Frustrating spins 1 on a square pyramid

All 5 sites have spin s = 1. H = Σ J Sᵢ·Sⱼ over 8 bonds:
J = 4 on 1–2, 1–4, 2–3, 3–4
J = 1 on 2–5, 4–5
J = x on 1–5, 3–5
As x rises from 0, bound the first point x* at which the ground state's total spin changes.

Bounds are rounded outwards (lower ones down, upper ones up), and the intercepts and slopes of the states' lines are rounded up.

Write H = A + xB. For x ≤ 0, Lieb–Mattis applies to the sublattices {1,3,5} and {2,4}, of spins 3×1 = 3 and 2×1 = 2, so S = 1. Let E be the lowest energy with S = 1, and F that of the other 5 sectors. Certified diagonalization (<0.1 s) gives, at x = 0:
S | multiplets | energy ≥ | slope ⟨B⟩ ≤
0 | 6 | −21.001 | −0.999
1 | 15 | −24.935 | 1.492
2 | 15 | −19.930 | 1.265
3 | 10 | −11.215 | 1.392
4 | 4 | 1.411 | 1.664
The one sector left out has energy ≥ 17.999.

Split B into solvable pieces, with S(…) summing spins:
  S₅·S(1,3) ≥ −1×(2 + 1) = −3
So B ≥ −3. By Weyl, F ≥ −21.001 − 3x while E's state at x = 0 gives E ≤ −24.934 + 1.492x, so x* ≥ 3.933/4.492 ≥ 0.875.

E and F are concave, so they lie above their chords and below their states' lines ⟨A⟩ + x⟨B⟩. The spin holds while one of E's lines is under F's chords, and has changed once one of F's lines is under E's chords.
x = 2: E ≥ −25.158 with line −21.24 − 1.958x, and F ≥ −23.001 (S = 0) with line −20.999 − 0.999x.
  [0, 2] is safe: at worst, where two of E's lines meet at 3.694/3.45, −23.336 < −22.072.

So S = 1 for every x up to 2, and x* is larger, if it exists. Classical spins start to cant near 0.889. Further diagonalization finds a ground state with S = 1 at x = 3, 5 and 10.